Proving the ground-state spin of a seven-site cluster with 15 bonds as the repulsion varies

The seven sites have one orbital each, and the 15 bonds are 1–2–…–7, 1–3, 1–5, 1–6, 1–7, 2–5, 2–6, 3–5, 3–6 and 4–7. The Hamiltonian is H = −t Σ hᵢⱼ + U Σ nᵢ↑nᵢ↓, where hᵢⱼ = Σσ (c†ᵢσ cⱼσ + h.c.) hops along a bond. Here t = 1, so energies are in units of t.

E(S) is the finite model's lowest energy with four electrons and total spin S. Which spin is lowest at each point of 1 ≤ U ≤ 4?

Lower bounds are rounded down, intervals where the spin is proved are rounded inwards, and those that contain a crossing outwards. Percentages come from the printed intervals.

The one-electron levels are −4.471, −0.739, −0.414, 1 (twice), 1.210 and 2.414, so four free electrons close a shell below a gap of 0.325. Values on a grid prove nothing in between, but each E is a minimum of functions linear in U, and so is concave. It therefore lies above the chord through any two lower bounds, between their points, and below the straight line ⟨H(U)⟩ of any one trial state, whose slope is that state's number of doubly occupied sites. The lower bounds below come from verified Cholesky factorizations (the numbers of multiplets are 196 for S = 0 and 210 for S = 1; 0.2 s in all), and the lines from the lowest state at each point, rounded upwards.

U | E(0) ≥ | line above E(0) | E(1) ≥ | line above E(1) | other spins ≥
1 | −9.8676 | −10.32 + 0.4525U | −9.7586 | −10.068 + 0.3096U | −4.6244
2 | −9.4842 | −10.1388 + 0.3274U | −9.4736 | −9.9971 + 0.2618U | −4.6244
2.2 | −9.4204 | −10.1028 + 0.3103U | −9.4221 | −9.979 + 0.2532U | −4.6244
2.5 | −9.3308 | −10.0498 + 0.2877U | −9.3481 | −9.9501 + 0.2409U | −4.6244
4 | −8.9634 | −9.8026 + 0.2099U | −9.0277 | −9.7827 + 0.1888U | −4.6244

The lines above E(1) from U = 2.5 and 4 meet at U ≈ 3.2131, at a height of −9.1761. The nearest rival chord, under E(0), is at −9.1561 there and clears both ends too, so S = 1 on that whole interval. Between U = 2 and 2.2, the chord under E(1) minus the line −10.1388 + 0.3274U above E(0) goes from 0.0104 to −0.00358, which gives S = 0 from 2 up to 2.148. Between U = 2.2 and 2, the chord under E(0) minus the line −9.979 + 0.2532U above E(1) goes from 0.00156 to −0.0116, which gives S = 1 from 2.2 down to 2.177. The points were chosen one at a time, each near the middle of a long stretch that was still open. Using every interval's chords and the lines from its two ends, they decide this much:

point added | proved | share of the range left open
1 and 4 | S = 0 on (1, 1.52); S = 1 on (3.44, 4) | 64%
2 | S = 0 on (1, 2.09); S = 1 on (3.11, 4) | 34%
2.5 | S = 0 on (1, 2.13); S = 1 on (2.24, 4) | 3.7%
2.2 | S = 0 on (1, 2.162); S = 1 on (2.177, 4) | 0.50%

The singlet and the triplet cross somewhere in 2.162 ≤ U ≤ 2.177. At U = 2.2 their lines' slopes are 0.3103 and 0.2532, so raising U favours the triplet.